A particle in a polyiamond of nine triangles

·· ·· ▲A ▼B ▲C
▼D ▲E ▼F ·· ··
▲G ▼H ▲I ·· ··

These equilateral triangles of side 1 are joined along their common edges. Bound the lowest eigenvalue λ₁ of the continuum −∇² with hard walls. Then enclose the next levels.

Bounds are rounded outwards (lower ones down, upper ones up), and the tabulated levels μ are rounded down. Gaps and ratios come from the printed bounds.

The area is 9√3/4, so Faber–Krahn gives λ₁ ≥ 4.662. Along the three lattice directions, chord lengths ℓ are at most (3, 2, 2) in E and H; (3, 2, 1) in A, B, F and G; (2, 2, 1) in D and I. Each chord costs at least π²/ℓ², |∇ψ|² is 2/3 of the three squared derivatives' sum, and no triangle, listed or not, has a smaller Σ1/ℓ² than the first, so λ₁ ≥ (2π²/3)(1/9 + 1/4 + 1/4) ≥ 4.020.

Crouzeix–Raviart functions are linear on each triangle and match only at edge midpoints. Their lowest level μ obeys μu = 16u − 4s, where s sums u over the other edges of an edge's two triangles. By Collatz–Wielandt, the largest s/u for any positive u on the 8 inner edges bounds μ from below:

edge | u | s | s/u ≤
AB | 8 | 17 + 4 = 21 | 2.625
AF | 17 | 8 + 37 = 45 | 2.648
BC | 4 | 8 | 2.000
DE | 32 | 37 + 48 = 85 | 2.657
EF | 37 | 17 + 32 + 48 = 97 | 2.622
EH | 48 | 32 + 37 + 29 + 29 = 127 | 2.646
GH | 29 | 48 + 29 = 77 | 2.656
HI | 29 | 48 + 29 = 77 | 2.656

So μ ≥ 16 − 4×85/32 = 43/8, from DE. Liu's bound 1/λ₁ ≤ 1/μ + (0.1893h)² allows for what such functions miss on triangles of side h. With h = 1 it gives λ₁ ≥ 4.506. From above, take a continuous piecewise linear ψ with these values on the lattice with h = 1/2, where dots lie on the wall:

             ·   ·   ·
           ·   3   1   ·
 ·   ·   ·   7   ·   ·   ·
   ·  13  15   ·
     ·  20   ·
   ·  12  12   ·
 ·   ·   ·   ·   ·

With Σψ² = 1141 and Σψψ′ = 1508 over neighbouring pairs, λ₁ ≤ 32(3423 − 1508)/(3423 + 1508) ≤ 12.43. On finer meshes, the same two methods give:

h | edges | μ | lower | upper | gap/upper | time
1/2 | 43 | 8.13 | 7.57 | 12.43 | 39% | 10 ms
1/4 | 194 | 9.083 | 8.90 | 10.29 | 14% | 20 ms
1/8 | 820 | 9.3919 | 9.342 | 9.759 | 4.3% | 30 ms
1/16 | 3368 | 9.4929 | 9.480 | 9.610 | 1.4% | 0.3 s (also bounding λ₂ to λ₉)

The finest mesh also proves λ₂ ≥ ρ = 14.1. For a normalized trial state u of energy Λ < ρ and a field σ with div σ = −Λu, let η² = ∫|σ − ∇u|². Lehmann–Goerisch gives 1/λ₁ ≤ 1/Λ + ρη²/(Λ²(ρ − Λ)).

degree | triangles | η² | lower | upper Λ | gap/upper | time
2 | 36 | 0.19 | 9.11 | 9.69 | 6.0% | 10 ms
4 | 36 | 0.032 | 9.465 | 9.5644 | 1.0% | 20 ms
2 | 108, graded | 0.058 | 9.42 | 9.601 | 1.9% | 20 ms
4 | 180, graded | 0.00019 | 9.54321 | 9.54380 | 0.0062% | 40 ms

With λ₆ ≥ 31.8 and five trial states of degree 4, the matrix form of the same bound gives:

level | Liu, h = 1/16 | lower | upper | upper over λ₁'s
2 | 14.19 | 14.2767 | 14.2773 | 1.50
3 | 17.48 | 17.5786 | 17.5792 | 1.84
4 | 23.58 | 23.7189 | 23.7204 | 2.49
5 | 28.74 | 28.980 | 28.991 | 3.04